Bounds on ground-state correlations in the Hubbard model on a chain with four-rings and three sites per cell at n = 1

Spin-½ electrons move on an infinite one-dimensional lattice with sites A, B and C in each cell. Each cell's bonds, with the far end's cell offset in brackets, are of three types:
  α: A–B
  β: A–C, B–C(1)
  γ: A–A(1), B–B(1)
Coordination numbers are 4 for A and B, and 2 for C.

  H = −Σ_bonds t T_ij + Σ_sites (U/2) q_i²,

with T_ij = Σ_σ (c†_iσ c_jσ + h.c.) and q_i = n_i − 1. Here t = 1 and U = 16. There is n = 1 electron per site, and e is the ground-state energy per site. What can be proved about ⟨q(A0)²⟩ and ⟨S(A0)·S(B0)⟩, with S_i the spin at i, and about other local means, in any ground state averaged over the translations and point symmetries of H? Sites are named by position, so B1 is site B of cell 1.

Bounds and proved ranges are rounded outwards (lower ends down, upper ends up), and a tiny safety margin can shift even round values. Percentages and ratios come from the printed numbers.

Averaging also over spin rotations and the particle–hole symmetry changes none of the means bounded here. The state's expectation values (moments) have the given density, and obey four more kinds of constraint. Minimizing and maximizing a mean over all symmetric moments that do so is a semidefinite program, whose dual certifies the range.

Positivity: ⟨O†O⟩ ≥ 0 for every O on one bond, and for all linear combinations of the following. Operators are taken from windows: those of radius 0 to 4, counted in bonds, around the site A0 hold 1, 5, 11, 17 and 23 sites. The largest supplies c_i; b_i. That of radius 1 supplies S_i; {n_i, n_i²}; c_i c_i; c†_i c_j; c_i c_j; q_i c_j; S_i c_j; c†_i c_j c_j; S_i S_j; S_i c_l. Here a pair i, j is a bond; l is two bonds from i; b_iσ = (2n_i,−σ − 1)c_iσ. Adjoints and all spin components are included. These involve 722 moments and give e ≥ −0.2819.

Energy: a ground state lies below every trial state. Uncorrelated sites, filled at random so as to minimize just the on-site terms, have energy 0. A Hartree–Fock state in a doubled cell (local spins up to 0.49, hardly any net spin) gives e ≤ −0.2043. Matrix-product states of bond dimension 16, 40 and 100 give e ≤ −0.2388, −0.2437 and −0.2442. So the moments' energy is held below −0.2442.

Stationarity: ⟨[H, O]⟩ = 0 for every number-conserving O. A search among O of low degree gave 32 independent equations with no new moments, raising the bound to −0.2789. Of five simple examples, the two most violated without stationarity follow. We write P_ij = c†_i↑ c†_i↓ c_j↓ c_j↑ + h.c., X_ij = Σ_σ (c†_iσ c_jσ + h.c.)(n_i,−σ − ½), Y_ij = Σ_σ (c†_iσ c_jσ + h.c.)(n_i,−σ − n_j,−σ)², S_ij = ½ c†_i σ c_j + h.c. (σ being the Pauli matrices) and R_kij = c†_k↑ c†_k↓ (c_i↓ c_j↑ + c_j↓ c_i↑) + h.c.
O = Σ_σ (n_i,−σ − ½) c†_iσ c_jσ − h.c., with i = A2, j = A1, gives after merging equivalent terms
  −1 + 2⟨q(A1)²⟩ − ⟨q(A1) q(A2)⟩ + 4⟨S(A1)·S(A2)⟩ + 2⟨P(A1,A2)⟩ + 8⟨Y(A1,A2)⟩ + ⟨X(B1,A2)⟩ + ⟨X(A2,C1)⟩ + ⟨X(A2,A0)⟩ − 0.5⟨q(A2) T(A1,B2)⟩ + 2⟨S(A2)·S(A1,B2)⟩ + ⟨R(A2,A1,B2)⟩ − 0.5⟨q(A2) T(A1,C2)⟩ + 2⟨S(A2)·S(A1,C2)⟩ + ⟨R(A2,A1,C2)⟩ − 0.5⟨q(A2) T(A1,A3)⟩ + 2⟨S(A2)·S(A1,A3)⟩ + ⟨R(A2,A1,A3)⟩ = 0.
Without stationarity, the moments found at the lowest and highest ⟨q(A0)²⟩ make it −1.09 and 0.96.
O = Σ_σ (n_i,−σ − ½) c†_iσ c_jσ − h.c., with i = A1, j = A2, gives after merging equivalent terms
  −1 + 2⟨q(A1)²⟩ − ⟨q(A1) q(A2)⟩ + 4⟨S(A1)·S(A2)⟩ + 2⟨P(A1,A2)⟩ + 8⟨Y(A1,A2)⟩ + ⟨X(A1,B2)⟩ + ⟨X(A1,C2)⟩ + ⟨X(A0,A2)⟩ − 0.5⟨q(A1) T(B1,A2)⟩ + 2⟨S(A1)·S(B1,A2)⟩ + ⟨R(A1,B1,A2)⟩ − 0.5⟨q(A1) T(C1,A2)⟩ + 2⟨S(A1)·S(C1,A2)⟩ + ⟨R(A1,C1,A2)⟩ − 0.5⟨q(A1) T(A0,A2)⟩ + 2⟨S(A1)·S(A0,A2)⟩ + ⟨R(A1,A0,A2)⟩ = 0.
Without stationarity, the moments found at the lowest and highest ⟨q(A0)²⟩ make it −1.06 and 0.99.

Stability: the state is a ground state of H − μN for some chemical potential μ, so ⟨O†[H − μN, O]⟩ ≥ 0. This is imposed for linear combinations of one-site operators from the window of radius 1. Particle–hole symmetry allows μ = 0, so they may add or remove particles. For Hermitian O it is the sum rule ⟨[O, [H, O]]⟩ ≥ 0:
  O = q(A0) gives ⟨T(A0,B0)⟩ + ⟨T(A0,C0)⟩ + 2⟨T(A0,A1)⟩ ≥ 0.

The table has the proved ranges as constraints are added, and then as some are weakened again.
constraints | ⟨q(A0)²⟩ | ⟨S(A0)·S(B0)⟩ | seconds
single bonds and energy | 0.0014 to 0.4034 | −0.749 to 0.250 | 0.1
positivity and energy | 0.0155 to 0.0742 | −0.629 to 0.172 | 2
+ stationarity | 0.0276 to 0.0548 | −0.619 to 0.162 | 3
+ stability | 0.0276 to 0.0548 | −0.619 to 0.162 | 3
all four, with the mean-field ceiling −0.2043 | 0.0206 to 0.0674 | −0.707 to 0.240 | 3
no energy ceiling | 0.0000 to 0.0871 | −0.731 to 0.250 | 3
no energy ceiling and no stability | 0.0000 to 1.0000 | −0.732 to 0.250 | 2
For ⟨q(A0)²⟩, stationarity narrows the range by 54%. With no ceiling it is 3.2 times as wide, and there stability cuts 91% of the range. For ⟨S(A0)·S(B0)⟩, stationarity narrows the range by 2.5%. With no ceiling it is 1.3 times as wide.

With all constraints, the proved ranges are these, beside uncertified values.
mean | bonds apart | proved range | best trial state | mean field
⟨q(A0)²⟩ | 0 | 0.0276 to 0.0548 | 0.0328 | 0.0294
⟨q(C0)²⟩ | 0 | 0.007 to 0.040 | 0.020 | 0.015
⟨T(A0,A1)⟩ | 1 | 0.152 to 0.425 | 0.258 | 0.241
⟨T(A0,C0)⟩ | 1 | 0.170 to 0.465 | 0.320 | 0.243
⟨T(A0,B0)⟩ | 1 | 0.043 to 0.441 | 0.258 | 0.237
⟨S(A0)·S(B0)⟩ | 1 | −0.619 to 0.162 | −0.306 | −0.241
⟨S(A0)·S(C0)⟩ | 1 | −0.685 to −0.057 | −0.417 | −0.244
⟨S(A0)·S(A1)⟩ | 1 | −0.468 to 0.008 | −0.285 | −0.241
⟨S(B0)·S(C0)⟩ | 2 | −0.279 to 0.241 | 0.206 | 0.239
⟨S(A0)·S(B1)⟩ | 2 | −0.615 to 0.240 | 0.166 | 0.235
⟨q(A0) q(A1)⟩ | 1 | −0.026 to 0.006 | −0.007 | −0.007
⟨q(A0) q(B0)⟩ | 1 | −0.026 to 0.011 | −0.007 | −0.007
⟨q(A0) q(C0)⟩ | 1 | −0.022 to −0.001 | −0.009 | −0.007
⟨q(C0) q(A1)⟩ | 2 | −0.029 to 0.027 | −0.0001 | −0.00002
⟨P(A0,C0)⟩ | 1 | 0.002 to 0.020 | 0.009 | 0.007
⟨P(A0,A1)⟩ | 1 | −0.003 to 0.022 | 0.007 | 0.007

The sign of the spin correlation is antiferromagnetic for ⟨S(A0)·S(C0)⟩, and left open for ⟨S(A0)·S(B0)⟩, ⟨S(A0)·S(A1)⟩, ⟨S(B0)·S(C0)⟩ and ⟨S(A0)·S(B1)⟩. The ranges exclude none of the mean-field values. The energy itself is known to 14% of the 0.2442 gained over the uncorrelated sites: −0.2789 ≤ e ≤ −0.2442.